Weighted clusters for the transverse-field Ising antiferromagnet on the hyperkagome lattice, h = 0.4

Spins 1/2 with Pauli matrices X, Y, Z sit on the infinite hyperkagome lattice (corner-sharing triangles in three dimensions). Its 3D cell has six sites (A1 to A6), and A4(0,1,0) is A4 shifted by (0,1,0) cells. Each cell's twelve bonds are equivalent, with J = 1: A1–A2, A1–A3, A1–A4, A1–A5, A2–A4(0,1,0), A2–A5, A2–A6(1,1,0), A3–A4, A3–A5(0,0,1), A3–A6, A4–A6(1,0,0), A5–A6(0,0,−1).
H = Σ J ZᵢZⱼ − h Σ Xᵢ counts each bond once, with h = 0.4. Bound the ground-state energy per site, e.

Bounds are rounded outwards (lower ones down, upper ones up). Unless stated otherwise, gaps and percentages come from the printed numbers.

Let z be the mean of ⟨ZZ⟩ over the bonds and x that of ⟨X⟩ over the sites. Then e = 2z − 0.4 x. A site's X term anticommutes with its half of its bonds, of norm 2. Their squares add, so e ≥ −√(0.4² + 2²) ≥ −2.0397.

Any state bounds e from above. These repeat a unit along the given cell vectors, perhaps with commuting or disjoint gates on top, so that interval arithmetic can evaluate them on the infinite lattice.
optimized unit | repeated by | e ≤
six unentangled spins | (1,0,0) (0,1,0) (0,0,1) | −0.8266
six spins with 12 commuting gates exp(−iθSᶻSᶻ), one a bond, in local axes | (1,0,0) (0,1,0) (0,0,1) | −0.8472
one 13-site and one 11-site cluster | (1,2,1) (1,0,1) (1,0,−1) | −0.8484
one 12-site cluster joined by two 4-site gates | (1,1,2) (1,0,0) (0,1,0) | −0.8698

For Anderson's cluster bound, spread one cell's total couplings, 12 for z and −2.4 for x, over the matching terms in a cluster, to make an operator W. Averaged over its symmetry copies, ⟨W⟩ = 6e in the ground state, so e ≥ λ/6 for its lowest eigenvalue λ. The weights can be tuned, and other terms added with weights that cancel over equivalent places, since neither changes that average. These are six of 46 clusters tried with tuned weights, each the best trade-off of bound and simplicity in its size range, except IV, picked as a weaker contrast:
I, A1 with its four neighbours: A1, A2, A3, A4, A5
II, a triangle with four of its six neighbours: A1, A2, A5, A3, A3(0,0,−1), A4, A6(0,0,−1)
III, a triangle with its six neighbours: A1, A2, A5, A3, A4, A3(0,0,−1), A4(0,1,0), A6(0,0,−1), A6(1,1,0)
IV, A1 with its four neighbours and four further sites: A1, A2, A3, A4, A5, A2(0,−1,0), A3(0,0,−1), A4(0,1,0), A5(0,0,1)
V, a triangle with its six neighbours and two further sites: A1, A2, A5, A3, A3(0,0,−1), A4, A6(0,0,−1), A4(0,1,0), A6(1,1,0), A3(0,1,0), A3(1,1,0)
VI, A1 with its four neighbours and eight further sites: A1, A2, A3, A4, A5, A6, A6(1,0,0), A6(0,0,−1), A6(1,1,0), A2(0,−1,0), A3(0,0,−1), A4(0,1,0), A5(0,0,1)

The table has certified lower bounds on e, with the number of free weights in brackets. The gap is from a row's best bound to the best trial state's energy, relative to that energy's magnitude, 0.8698.
cluster | sites | bonds | equal weights | tuned weights | added pair terms | added three-site terms | gap | seconds
I | 5 | 6 | −0.9384 | −0.9176 (2) | −0.9080 (4) | −0.9067 (6) | 4.2% | 0.1
II | 7 | 9 | −0.9328 | −0.9052 (7) | −0.8971 (21) | −0.8960 (69) | 3.0% | 0.8
III | 9 | 12 | −0.9295 | −0.8990 (3) | −0.8958 (7) | −0.8952 (23) | 2.9% | 1
IV | 9 | 10 | −1.2860 | −0.9145 (4) | −0.9024 (14) | −0.8998 (46) | 3.4% | 3
V | 11 | 14 | −1.0473 | −0.8987 (12) | −0.8942 (65) | not run | 2.8% | 24
VI | 13 | 18 | −0.9262 | −0.8946 (7) | −0.8914 (39) | not run | 2.5% | 17
On VI, tuned weights close 56% of the gap from −0.9262 and added pair terms 5.7%. The 7 sites of II beat the 9 of IV by 0.0038.

Number the sites of III from 1 to 9. Each row's terms share its weight evenly.
for | terms | equal weight | mean in a ground state of that W | tuned weight
z | 1–2, 1–3, 2–3 | 3 | −0.326 | 6.19
z | 1–4, 1–5, 2–7, 2–9, 3–6, 3–8 | 6 | −0.359 | 4.22
z | 4–5, 6–8, 7–9 | 3 | −0.247 | 1.59
x | 1, 2, 3 | −0.8 | 0.575 | −2.26
x | 4, 5, 6, 7, 8, 9 | −1.6 | 0.777 | −0.14
Equal weights let z be −0.359 on 1–4 but −0.247 on the equivalent 4–5. Tuning gives these two terms the weights 0.70 and 0.53, and both means become −0.318 in a mixture of the tuned W's lowest states. With these rounded weights, interval Cholesky factorization proves W ≥ −5.3935, so e ≥ −0.8990.

That optimum still tells apart operators that the lattice makes equivalent. Added terms equalize the sets (a) and (b) in turn.
set | added terms | mean just before its turn | weight
(a) | Y₁Y₂, Y₁Y₃, Y₂Y₃ | 0.290 | −0.15
(a) | Y₁Y₄, Y₁Y₅, Y₂Y₇, Y₂Y₉, Y₃Y₈, Y₃Y₆ | 0.275 | −0.12
(a) | Y₄Y₅, Y₆Y₈, Y₇Y₉ | 0.602 | 0.27
(b) | X₁X₂, X₁X₃, X₂X₃ | 0.492 | 0.16
(b) | X₁X₄, X₁X₅, X₂X₇, X₂X₉, X₃X₈, X₃X₆ | 0.493 | 0.08
(b) | X₄X₅, X₆X₈, X₇X₉ | 0.471 | −0.24
The five earlier weights are now 5.19, 4.86, 1.95, −2.27, −0.13. With this rounding, W ≥ −5.3760, so e ≥ −0.8960, a gain of 0.003. With unrounded weights, the two steps bring 85% and 15% of the gain. The table's −0.8958 comes from a separate certificate, with the weights tuned to seven decimals.

The best lower bound is the table's entry for VI with added pair terms, whose certificate isn't printed. So −0.8914 ≤ e ≤ −0.8698, which is 0.0432 to 0.0648 below the unentangled state's −0.8266. Diagonalizing 12 sites with periods (1,1,0) (1,0,1) (0,1,1) gives an uncertified −0.8918, which the lower bound rules out for the infinite lattice.
uncertified mean | optimum of cluster VI | best trial state | difference × coefficient in e
z | −0.3177 | −0.3136 | 0.0082
x | 0.6396 | 0.6065 | 0.0132
The last column adds up to 0.0214, which differs from cluster VI's gap of 0.0216 owing to rounding.

Retuning cluster V, without added terms, at other values of h gives these bounds, beside its uncertified means:
h | e ≥ | z | x
0 | −0.6667 | −0.33 | 0.01
0.2 | −0.7747 | −0.33 | 0.58
0.6 | −1.0358 | −0.30 | 0.71
0.8 | −1.1836 | −0.29 | 0.76
1.2 | −1.5044 | −0.25 | 0.84
Used as a trial state at another h, the original ground state has energy e + (−x)(h − 0.4), which can't be below that row's bound. Since e ≤ −0.8698, h = 0.8 gives x ≤ (−1.1836 + 0.8698)/(−0.4) ≤ 0.785 and h = 0 gives x ≥ (−0.6667 + 0.8698)/0.4 ≥ 0.507.